Eight spin-½ electrons on Haldane's sphere at 2l = 16 with Coulomb repulsion, total spin 0

N = 8 spin-½ electrons share the 17 orbitals of one Landau level on a sphere, a finite shell with l = 8. That is one flux quantum below the value 2l = (5/2) N − 3 of Halperin's singlet ν = 2/5 state. With n_m the number of pairs of angular momentum 2l − m (spin triplets for odd m, singlets otherwise), and Haldane's pseudopotentials V_m as coefficients,
H = 0.9374 n₀ + 0.4759 n₁ + 0.3626 n₂ + 0.3071 n₃ + 0.2733 n₄ + 0.2503 n₅ + 0.2336 n₆ + 0.221 n₇ + 0.2112 n₈ + 0.2036 n₉ + 0.1975 n₁₀ + 0.1927 n₁₁ + 0.189 n₁₂ + 0.1862 n₁₃ + 0.1841 n₁₄ + 0.1828 n₁₅ + 0.1821 n₁₆.
These are the rounded values for 1/r (in units of e²/εℓ) in the n = 0 Landau level, with r the chord in magnetic lengths ℓ and radius √8. There is no neutralizing background. Bound the lowest energy E with total spin S = 0.

Bounds are rounded outwards (lower ones down, upper ones up), and the certificate's constant down. Gaps come from the printed numbers.

The 17 numbers n_m ≥ 0 sum to 28, of which S(S + 1)/2 + 3N(N − 2)/8 = 18 are triplets. Spread evenly over the pair states they give 9.360, the mean energy of all 1,456,560 states with S = S_z = 0. The best S = 0 vector in 177,232 occupation states (37 s) gives E ≤ 7.443. Gaps to the upper bound are given as shares of the 1.917 gained below that mean.

Minimizing ⟨H⟩ over mean n_m, under conditions that every state obeys, bounds E from below. The rank-k density multipole has the square G_k = 8 + 2 Σ R_k(m) n_m ≥ 0, where the 6j symbol in R_k(m) = 17(−1)^m{8 8 16−m; 8 8 k} makes it a polynomial in x = (16 − m)(17 − m)/144 − 1: R₁ = x, R₂ = (144 x² + x − 48)/95. The spin density gives G′_k = 24 + 2 (Σ_triplet − 3 Σ_singlet) R_k n_m ≥ 0.
With G₁ alone, the minimum 6.827 has n₅ = 368/21, n₆ = 10 and n₇ = 10/21, where R₁ ≈ −0.083, −0.236, −0.375 and G₁ = 0.
With G₁ and G₂ alone, the minimum 7.199 has n₃ = 512/75, n₄ = 10, n₅ ≈ 4.86 and n₁₅ ≈ 6.32, where R₂ ≈ −0.397, −0.494, −0.496, 0.958 and G₁ = G₂ = 0.
With G₁, …, G₃ alone, the minimum 7.280 has n₃ ≈ 13.91, n₄ ≈ 3.07, n₉ ≈ 1.21, n₁₀ ≈ 6.93 and n₁₁ ≈ 2.87, where R₃ ≈ −0.373, −0.145, 0.360, 0.189, −0.039 and G₁ = G₂ = G₃ = 0.
With G₁, …, G₈ alone, the minimum 7.281 has n₃ ≈ 14.07, n₄ ≈ 2.72, n₇ ≈ 0.658, n₉ ≈ 0.277, n₁₀ ≈ 7.28 and n₁₁ ≈ 2.99, where R₇ ≈ −0.150, −0.311, 0.189, −0.350, −0.207, 0.149 and G₁ = G₂ = G₃ = G₇ = 0.
Each row gives the bound, and the multipole that its minimum violates most (relative to its constant term), both from unrounded n_m.
conditions | E ≥ | gap | worst multipole | time
G_k, k ≤ 1 | 6.827 | 32% | G₂ = −18 | 1 ms
G_k, k ≤ 2 | 7.199 | 13% | G₃ = −11 | 2 ms
G_k, k ≤ 3 | 7.280 | 8.5% | G₉ = −4.0 | 2 ms
G_k, k ≤ 4 | 7.280 | 8.5% | G₉ = −4.0 | 3 ms
G_k, k ≤ 5 | 7.280 | 8.5% | G₉ = −4.0 | 3 ms
G_k, k ≤ 6 | 7.280 | 8.5% | G₉ = −4.0 | 3 ms
G_k, k ≤ 8 | 7.281 | 8.5% | G₉ = −5.0 | 4 ms
G_k, k ≤ 10 | 7.283 | 8.3% | all ≥ 0 | 4 ms
all G_k, G′_k | 7.283 | 8.3% | all ≥ 0 | 20 ms
Onsager's choice, subtracting the potential's own multipole expansion, gives 6.106 (gap 70%).

A rounded certificate for the full linear program subtracts
0.0937 G₁ + 0.0441 G₂ + 0.0129 G₃ + 0.0001 G₈ + 0.0015 G₉ − 0.0007 (triplets − 18)
from H, leaving the constant −1.23100 and pair energies ≥ 0.30403. So E ≥ 28·0.30403 − 1.23100 ≥ 7.281. The best trial state's excess of 0.162 over that sits, by unrounded values, in G₂ (26%), G₃ (24%), n₁ (23%), G₉ (7%), n₅ (7%) and n₇ (6%), with the other 7% in smaller terms. The unrounded certificate, which isn't printed, proves the stronger 7.283.

For cubic O, O†O + OO† has no three-body part, so it constrains the n_m too. Its positivity for O = a†a†a† (T1: 42 blocks up to 6×6, 50 ms) leaves the bound as it is. Adding O = a†a†a (T2: 48 blocks up to 17×17, 0.2 s) gives 7.342 (gap 5.3%). In all, 7.342 ≤ E ≤ 7.443, with the lower bound from the run with T2, whose own certificate isn't printed.

The mean n_m for m ≤ 9 at each optimum, and the structure factor from all the unrounded n_m (uncertified):
m | x | spread evenly | linear program | + T1, T2 | best trial
0 | 0.89 | 2.16 | 0 | 0.00 | 0.0008
1 | 0.67 | 4.10 | 0 | 0.00 | 0.94
2 | 0.46 | 1.90 | 0.01 | 3.47 | 4.22
3 | 0.26 | 3.57 | 14.36 | 8.30 | 4.45
4 | 0.08 | 1.63 | 2.21 | 2.00 | 2.57
5 | −0.08 | 3.04 | 0 | 2.21 | 3.39
6 | −0.24 | 1.37 | 0 | 0.86 | 0.96
7 | −0.38 | 2.51 | 0 | 1.37 | 3.14
8 | −0.50 | 1.11 | 0.86 | 1.19 | 0.47
9 | −0.61 | 1.99 | 3.64 | 2.54 | 2.79
G_k/8 for k = 1, …, 12, linear program: 0, 0, 0, 0.63, 3.14, 1.47, 0.01, 0, 0, 0.23, 0.87, 1.25.
+ T1, T2: 0.00, 0.04, 0.18, 0.80, 2.18, 1.35, 0.94, 0.70, 0.57, 0.72, 0.79, 0.90.
Best trial: 0.00, 0.12, 0.37, 1.00, 1.33, 1.25, 1.11, 1.03, 0.98, 0.94, 0.89, 0.83.

The same conditions, spin by spin:
S | E ≥ | E ≤
0 | 7.342 | 7.443
1 | 7.342 | 7.446
2 | 7.342 | 7.459
3 | 7.354 | 7.470
4 | 7.403 | 7.472
No spin is excluded for the ground state. A Zeeman term −B S_z forces S = 4 when B > 0.118.